Delsarte–Yudin bounds for 60 pure states on ℂP² with the Gaussian core exp(−12r²)

N = 60 pure states of a system with 3 levels act as classical particles. Unit vectors x and y have the distance r = √(1 − |⟨x,y⟩|²). The energy E sums exp(−12r²) over all 1770 pairs, and E₀ is its minimum.

Bounds are rounded outwards (lower ones down, upper ones up). Gaps come from the printed bounds, and shares of the gap are rounded so that they add up.

With t = |⟨x,y⟩|², a pair has f(t) = exp(12t − 12). The zonal polynomials of ℂP² are P₁ = (3t − 1)/2, P₂ = (10t² − 8t + 1)/3, P₃ = (35t³ − 45t² + 15t − 1)/4, P₄ = (126t⁴ − 224t³ + 126t² − 24t + 1)/5, P₅ = (462t⁵ − 1050t⁴ + 840t³ − 280t² + 35t − 1)/6, … By the addition theorem, each structure factor S_k = 1 + (1/30) Σ_pairs P_k(t) is a sum of squares. For h = Σ c_k P_k,
E = 1800 c₀ − 30 h(1) + Σ_pairs (f − h) + 30 Σ_(k≥1) c_k S_k,
so E₀ ≥ 1800 c₀ − 30 h(1) if h ≤ f and c₁, c₂, … ≥ 0.

Where should h touch f? The uniform moments are ⟨t^j⟩ = 1/3, 1/6, 1/10, 1/15, 1/21, … If S₁ to S_m vanished, a particle's 59 partners would have Σ t^j = 60⟨t^j⟩ − 1 = 19, 9, 5, 3, 13/7, … up to j = m. Rule m, the Gauss or Radau quadrature for these sums, puts w partners at each root t of a polynomial. As f's derivatives are nonnegative, its Hermite interpolant there is an h ≤ f. Each has c_k ≥ 0, and proves E₀ ≥ 30 Σ w f. The last column is the rule's own 1 + Σ w P_(m+1)(t), which no real configuration can make negative. All entries are calculated from the unrounded t and w.
m | polynomial | t (w) | f(t) | lower bound | S_(m+1)
1 | 59t − 19 | 0.322 (59) | 0.0002929 | 0.51 | −9.6
2 | t(19t − 9) | 0 (18.89), 9/19 (40.11) | 6.144×10⁻⁶, 0.001808 | 2.17 | −6.4
3 | 85t² − 62t + 7 | 0.140 (35.09), 0.590 (23.91) | 3.282×10⁻⁵, 0.007280 | 5.25 | −2.4
4 | t(7t² − 6t + 1) | 0 (8), 0.227 (32.57), 0.631 (18.43) | 6.144×10⁻⁶, 9.313×10⁻⁵, 0.01188 | 6.661 | 0
The rule for m = 5 is the same. Rule 4 has S₆ = 5.0, S₇ = −1.3, S₈ = 0.66, S₉ = 0.97, S₁₀ = 1.6.

For an explicit h of degree 4, round the nodes to 0, 0.25, 0.25, 0.65, 0.65 (doubled where h is tangent). Calculated unrounded and shown to 6 decimals, f's divided differences are
order 0: 0.000006, 0.000123, 0.000123, 0.014996, 0.014996
order 1: 0.000469, 0.001481, 0.03718, 0.179947
order 2: 0.004047, 0.089249, 0.356916
order 3: 0.131079, 0.669169
order 4: 0.82783
h = 0.000006 + 0.000469t + 0.004047t(t − 0.25) + 0.131079t(t − 0.25)² + 0.82783t(t − 0.25)²(t − 0.65)
= 0.000006 − 0.025981t + 0.259292t² − 0.820926t³ + 0.82783t⁴
= 0.007657 + 0.044889 P₁ + 0.080451 P₂ + 0.074374 P₃ + 0.03285 P₄.
Here f − h = t(t − 0.25)²(t − 0.65)² f⁽⁵⁾(ξ)/120 ≥ 0, h(1) = 0.24022 and E₀ ≥ 6.57.

Rule 4 violates S₇ ≥ 0. Linear programs go further, with h ≤ f proved in interval arithmetic.
degree | k > 4 held at S_k ≈ 0 | nearest shells t (w) with w ≥ 0.01, uncertified | lower bound | next S_k ≤ −0.002 (k ≤ 18) | seconds
7 | 7 | 0.019 (10.09), 0.24 (30.92), 0.634 (17.99) | 6.745 | S₈ = −0.53 | 0.03
8 | 7, 8 | 0.09 (7.48), 0.253 (27.95), 0.635 (17.72) | 6.787 | – | 0.04

The best of 1000 numerical descents has, numerically, 60 inequivalent sites, with t from 0.0001 to 0.714. Its verified energy gives 6.787 ≤ E₀ ≤ 7.268. Relative to the upper bound, the gap is 93% at degree 1, 70% at 2, 28% at 3, 8.4% at 4, 7.2% at 7 and 6.6% at 8.

Of the remaining gap of 0.481, Σ (f − h) supplies 59.5% (all shares are uncertified, and from unrounded values). Here the trial's pairs are assigned to the relaxed optimum's nearest shell in t:
r | partners, relaxed | partners, trial | share of gap
0.604 | 17.7 | 17.57 | 46.6%
0.864 | 27.9 | 25.63 | 11.7%
0.954 | 7.48 | 9.1 | 0.5%
1.000 | 5.85 | 6.7 | 0.7%
The S_k supply 40.5%. Forbidding P_k at degree 8 adds the last column to the relative gap. A 0 means zero within the solvers' tolerance.
k | c_k | relaxed S_k | trial S_k | share of gap | loss
1 | 0.0404 | 0 | 0.00092 | 0.2% | 93%
2 | 0.0711 | 0 | 0.0026 | 1.1% | 82%
3 | 0.0621 | 0 | 0.0094 | 3.7% | 59%
4 | 0.0249 | 0 | 0.050 | 7.8% | 17%
5 | 0 | 0.34 | 0.84 | 0% | 0
6 | 0 | 4.0 | 2.8 | 0% | 0
7 | 0.00531 | 0 | 0.55 | 18.1% | 1.7%
8 | 0.00323 | 0 | 0.48 | 9.6% | 0.58%

No slack term can exceed the gap, so a ground state has every r ≥ 0.18 (by interval bounds on the last f − h; the trial's least is 0.535) and S₁ ≤ 0.481/(30c₁) ≤ 0.40.